Chiral XY chain in the potential 0.2(1 − cos 2x) + 0.1(1 − cos 3x)

An infinite classical chain has planar spins at angles xᵢ, and H = Σ [W(xᵢ₊₁ − xᵢ) + V(xᵢ)], with W(d) = 1 − cos(d − a) and V(x) = 0.2(1 − cos 2x) + 0.1(1 − cos 3x). Bound the least energy per site, E₀, over all configurations and mean twists, for a = 35°, 60°, 90°, 115°, 130° and 155°.

Bounds are rounded outwards (lower ones down, upper ones up). Gaps come from the printed bounds.

Give the link from x to y the energy W(y − x) + (V(x) + V(y))/2 + u(y) − u(x). For any bounded u the last two terms telescope, so the cheapest link bounds E₀ from below. The symmetry (x, y) → (−y, −x) allows an odd u, so take u = Σ bₘ sin mx, with m = 1 to n. A linear program chooses the bₘ, and interval arithmetic on a refined grid, with a bound on the curvature between its points, proves each minimum. By periodicity only |y − x − a| ≤ π matters.

For a = 35°, the trial state, from a search of periodic ones, has every x = 0°. It gives E₀ ≤ 0.18085, while states with mean steps of 51.4° and 60° lie 71% and 103% higher (such comparisons use unrounded energies, and omit rivals with periods over 7 sites, which can lie closer or slightly lower). With u = 0 a cheapest link runs from about −12° to 12°, and changes sin x by 0.42, which a chain cannot do on average. Percentages are relative to the upper bound.

n | bₘ | lower bound | gap
0 | – | 0.0545 | 70%
1 | 0.136 | 0.1066 | 41%
2 | 0.157, 0.155 | 0.17630 | 2.5%
3 | 0.22, 0.15, 0.02 | 0.18083 | 0.011%

For a = 60°, the trial state takes x = −22.3°, 22.3°, 99.3°, 153.6°, 206.4°, 260.7° and repeats 360° further on, a mean step of 60°. It gives E₀ ≤ 0.27650, while states with mean steps of 51.4° and 72° lie 2.0% and 4.5% higher. With u = 0 a cheapest link runs from about −22° to 22°, and changes sin x by 0.75. A step is skipped if the linear program's unrounded optimum gains under 0.1% on the step before.

n | bₘ | lower bound | gap
0 | – | 0.154 | 44%
1 | 0.026 | 0.173 | 37%
2 | 0.0415, 0.0605 | 0.2621 | 5.2%
3 | – | gains under 0.1% | –
5 | not listed | 0.27223 | 1.5%
8 | not listed | 0.27548 | 0.37%

For a = 90°, the trial state takes x = 31.9°, 134.4°, 225.6°, 328.1° and repeats 360° further on, a mean step of 90°. It gives E₀ ≤ 0.26406, while states with mean steps of 102.9° and 72° lie 6.6% and 19% higher. With u = 0 a cheapest link runs from about 14° to 115°, and changes sin x by 0.66.

n | bₘ | lower bound | gap
0 | – | 0.2088 | 21%
1 | 0.008 | 0.2141 | 19%
2 | −0.0069, −0.0098 | 0.2152 | 19%
3 | 0.031, 0.002, −0.050 | 0.25914 | 1.9%
5 | not listed | 0.26361 | 0.17%

For a = 115°, the trial state takes x = 0°, 125.6°, 234.4° and repeats 360° further on, a mean step of 120°. It gives E₀ ≤ 0.19248, while states with mean steps of 102.9° and 144° lie 44% and 82% higher. With u = 0 a cheapest link runs from about 8° to 130°, and changes sin x by 0.63.

n | bₘ | lower bound | gap
0 | – | 0.1396 | 27%
1 | 0.062 | 0.1730 | 10%
2 | −0.0027, −0.0459 | 0.19011 | 1.2%
3 | −0.0024, −0.0530, −0.0249 | 0.19244 | 0.021%

For a = 130°, the trial state takes x = 0°, 125.7°, 234.3° and repeats 360° further on, a mean step of 120°. It gives E₀ ≤ 0.20367, while states with mean steps of 144° and 154.3° lie 27% and 52% higher. With u = 0 a cheapest link runs from about 5° to 139°, and changes sin x by 0.57.

n | bₘ | lower bound | gap
0 | – | 0.1145 | 44%
1 | 0.09 | 0.1532 | 25%
2 | −0.003, −0.075 | 0.1881 | 7.6%
3 | −0.0056, −0.0554, 0.0638 | 0.20363 | 0.020%

For a = 155°, the trial state takes x = 0°, 180° and repeats 360° further on, a mean step of 180°. It gives E₀ ≤ 0.19370, while states with mean steps of 154.3° and 144° lie 16% and 28% higher. With u = 0 a cheapest link runs from about 0° to 156°, and changes sin x by 0.41.

n | bₘ | lower bound | gap
0 | – | 0.0986 | 49%
1 | 0.08 | 0.1157 | 40%
2 | −0.018, −0.177 | 0.18709 | 3.4%
3 | −0.048, −0.210, 0.016 | 0.19368 | 0.010%

The lower bounds took 5 s.